The dipole polarizability of a harmonic well with a Lorentzian bump, in three dimensions

One particle moves in the 3D continuum with H = −½∇² + V and V = r²/2 + (11/3)/(r² + 1/3). The positive function ψ = (1 + 3r²) exp(−r²/2) solves Hψ = Eψ with E = 7/2, and so is the ground state. For W = r cos θ, bound α = 2⟨Wψ|(H − E)⁻¹|Wψ⟩/⟨ψ|ψ⟩ from both sides, using only averages in ψ. Bounds are rounded outwards. Widths are taken from the printed bounds; other table entries, intermediate steps and diagnostics use unrounded values.

As an exception, percentages come from the printed numbers.

The density ψ² has ⟨r²⟩ = 1137/350 and ⟨r⁴⟩ = 393/28. With u = rψ′/ψ, ⟨u²⟩ = 741/140, ⟨u²r²⟩ = 1353/40 and ⟨u²r⁴⟩ = 19629/80, and by parts ⟨2urᵏ⟩ = −(k + 3)⟨rᵏ⟩. The angular factor Y = cos θ has mean square 1/3, and −r²∇²Y = 2Y.

For a trial response Fψ, the energy above E is ½⟨|∇F|²⟩, so Hylleraas's principle reads α ≥ ⟨4FW − |∇F|²⟩. With F = f(r)Y this is (1/3)⟨4fr − f′² − 2f²/r²⟩. The best multiple of r gives Kirkwood's α ≥ (1/3)×(1137/175)²/3 = 143641/30625 ≈ 4.690. Adding r³ gives the matrix [3, 1137/70; 1137/70, 4323/28] and source v = (1137/175, 393/14), so f = 49649r/18089 − 9672r³/90445 and α ≥ (1/3)×14.8309 ≈ 4.9436.

From above, take any flow J that carries the induced charge, −∇·(ψ²J) = 2ψ²W. Then ⟨4FW − |∇F|²⟩ = ⟨|J|² − |J − ∇F|²⟩, so α ≤ ⟨|J|²⟩ (Thomson's principle), with no need for a gap. For J = aY r̂ + br∇Y, any a(r) fixes 2b = 2r² + ra′ + (2 + 2u)a, and α ≤ (1/3)⟨a² + 2b²⟩. A purely angular flow gives α ≤ (2/3)⟨r⁴⟩ = 131/14 ≈ 9.358. For a = c, the bound is (1/6)[393/7 − 2×(3411/175)c + Bc²], with B = 4×(741/140) − 6 = 531/35. At c = 379/295 it is α ≤ 267601/51625 ≈ 5.184. Two terms have B = [531/35, 4923/70; 4923/70, 62733/140] and the source 3v, so a = 1.518 − 0.05030 r² and α ≤ 5.1321.

With n terms on each side (powers 1, 3, 5, 7, … in f, and one lower in a):
n | ms | α ≥ | α ≤ | width/α
1 | 2 | 4.69 | 5.19 | 9.8%
2 | 5 | 4.94 | 5.14 | 3.9%
3 | 8 | 5.019 | 5.111 | 1.8%
4 | 17 | 5.048 | 5.100 | 1.0%
6 | 44 | 5.068 | 5.090 | 0.43%
8 | 86 | 5.074 | 5.085 | 0.22%
12 | 210 | 5.0775 | 5.0810 | 0.069%

Before rounding, the width is exactly ⟨|J − ∇F|²⟩. Kirkwood's value, 143641/30625, is 7.7% too low. Read backwards with the last row, Unsöld's α ≤ 2⟨W²⟩/Δ limits the gap Δ from E to this channel's spectrum to at most 0.4266.